Delsarte–Yudin bounds for 112 axes on ℝP⁴ with the Riesz repulsion 1/r⁶

N = 112 undirected axes in ℝ⁵ act as classical particles. Two at an angle θ have the distance r = sin θ. The energy E sums 1/r⁶ over all 6216 pairs, and E₀ is its minimum.

Bounds are rounded outwards (lower ones down, upper ones up). Gaps come from the printed bounds.

With t = cos²θ, a pair has f(t) = 1/(1 − t)³. The zonal polynomials of ℝP⁴ are P₁ = (5t − 1)/4, P₂ = (21t² − 14t + 1)/8, P₃ = (429t³ − 495t² + 135t − 5)/64, P₄ = (2431t⁴ − 4004t³ + 2002t² − 308t + 7)/128, P₅ = (29393t⁵ − 62985t⁴ + 46410t³ − 13650t² + 1365t − 21)/512, … By the addition theorem, each structure factor S_k = 1 + (1/56) Σ_pairs P_k(t) is a sum of squares. For h = Σ c_k P_k,
E = 6272 c₀ − 56 h(1) + Σ_pairs (f − h) + 56 Σ_(k≥1) c_k S_k,
so E₀ ≥ 6272 c₀ − 56 h(1) if h ≤ f and c₁, c₂, … ≥ 0.

Where should h touch f? The uniform moments are ⟨t^j⟩ = 1/5, 3/35, 1/21, 1/33, 3/143, … If S₁ to S_m vanished, a particle's 111 partners would have Σ t^j = 112⟨t^j⟩ − 1 = 107/5, 43/5, 13/3, 79/33, 193/143, … up to j = m. Rule m, the Gauss or Radau quadrature for these sums, puts w partners at each root t of a polynomial. As f's derivatives are nonnegative, its Hermite interpolant there is an h ≤ f. Each has c_k ≥ 0, and proves E₀ ≥ 56 Σ w f. The last column is the rule's own 1 + Σ w P_(m+1)(t), which no real configuration can make negative. All entries are calculated from the unrounded t and w.
m | polynomial | t (w) | f(t) | lower bound | S_(m+1)
1 | 555t − 107 | 0.193 (111) | 1.901 | 11818 | −12
2 | t(107t − 43) | 0 (57.75), 0.402 (53.25) | 1.000, 4.673 | 17169 | −5.9
3 | 291t² − 174t + 11 | 0.072 (81.45), 0.526 (29.55) | 1.251, 9.395 | 21253 | −2.4
4 | t(363t² − 270t + 35) | 0 (35.11), 0.167 (54.62), 0.577 (21.28) | 1.000, 1.731, 13.17 | 22955 | 0.75
At m = 5, 1287t³ − 825t² + 45t + 5 has a root outside (0, 1). Rule 4 has S₆ = 4.5, S₇ = −2.3, S₈ = 1.7, S₉ = 1.1, S₁₀ = 1.2.

For an explicit h of degree 4, round the nodes to 0, 0.15, 0.15, 0.6, 0.6 (doubled where h is tangent). Calculated unrounded and shown to 5 decimals, f's divided differences are
order 0: 1, 1.62833, 1.62833, 15.625, 15.625
order 1: 4.18889, 5.74706, 31.1037, 117.1875
order 2: 10.38781, 56.3481, 191.29732
order 3: 76.6005, 299.88715
order 4: 372.14443
h = 1 + 4.18889t + 10.38781t(t − 0.15) + 76.6005t(t − 0.15)² + 372.14443t(t − 0.15)²(t − 0.6)
= 1 − 0.66972t + 62.76691t² − 258.32949t³ + 372.14443t⁴
= 5.22178 + 36.1585 P₁ + 63.03442 P₂ + 52.90283 P₃ + 19.59461 P₄.
Here f − h = t(t − 0.15)²(t − 0.6)² f⁽⁵⁾(ξ)/120 ≥ 0, h(1) = 176.9121 and E₀ ≥ 22843.

Rule 4 violates S₇ ≥ 0. Linear programs go further, with h ≤ f proved in interval arithmetic.
degree | k > 4 held at S_k ≈ 0 | nearest shells t (w) with w ≥ 0.01, uncertified | lower bound | next S_k ≤ −0.002 (k ≤ 18) | seconds
7 | 7 | 0.018 (45.98), 0.197 (44.9), 0.583 (20.13) | 23125 | S₈ = −0.65 | 0.06
8 | 7, 8 | 0.062 (30.66), 0.219 (36.58), 0.586 (19.63) | 23184 | S₁₃ = −0.049 | 0.07
13 | 7, 8, 13 | 0.063 (30.32), 0.219 (36.49), 0.586 (19.63) | 23184 | – | 0.08

The best of 1000 numerical descents has, numerically, 112 inequivalent sites, with t from 0 to 0.674. Its verified energy gives 23184 ≤ E₀ ≤ 23724. Relative to the upper bound, the gap is 50% at degree 1, 28% at 2, 10% at 3, 3.2% at 4, 2.5% at 7, 2.3% at 8 and 2.3% at 13.

Of the remaining gap of 540, Σ (f − h) supplies 60.2% (all shares are uncertified, and from unrounded values). Here the trial's pairs are assigned to the relaxed optimum's nearest shell in t:
r | partners, relaxed | partners, trial | share of gap
0.644 | 19.6 | 19.61 | 49.5%
0.884 | 36.5 | 32.68 | 10.2%
0.968 | 30.3 | 29.57 | 0.4%
1.000 | 24.6 | 29.14 | 0.1%
The S_k supply 39.8%, with 0.6% from those that the next table leaves out. Forbidding P_k at degree 13 adds the last column to the relative gap. A 0 means zero within the solvers' tolerance.
k | c_k | relaxed S_k | trial S_k | share of gap | loss
1 | 35.1 | 0 | 0.0013 | 0.5% | 68%
2 | 59.0 | 0 | 0.0041 | 2.5% | 44%
3 | 48.4 | 0 | 0.0066 | 3.3% | 24%
4 | 18.5 | 0 | 0.032 | 6.2% | 6.8%
5 | 0 | 1.2 | 1.6 | 0% | 0
6 | 0 | 3.0 | 2.0 | 0% | 0
7 | 3.37 | 0 | 0.46 | 16.3% | 0.96%
8 | 1.85 | 0 | 0.54 | 10.4% | 0.25%

No slack term can exceed the gap, so a ground state has every r ≥ 0.34 (by interval bounds on the last f − h; the trial's least is 0.571) and S₁ ≤ 540/(56c₁) ≤ 0.28.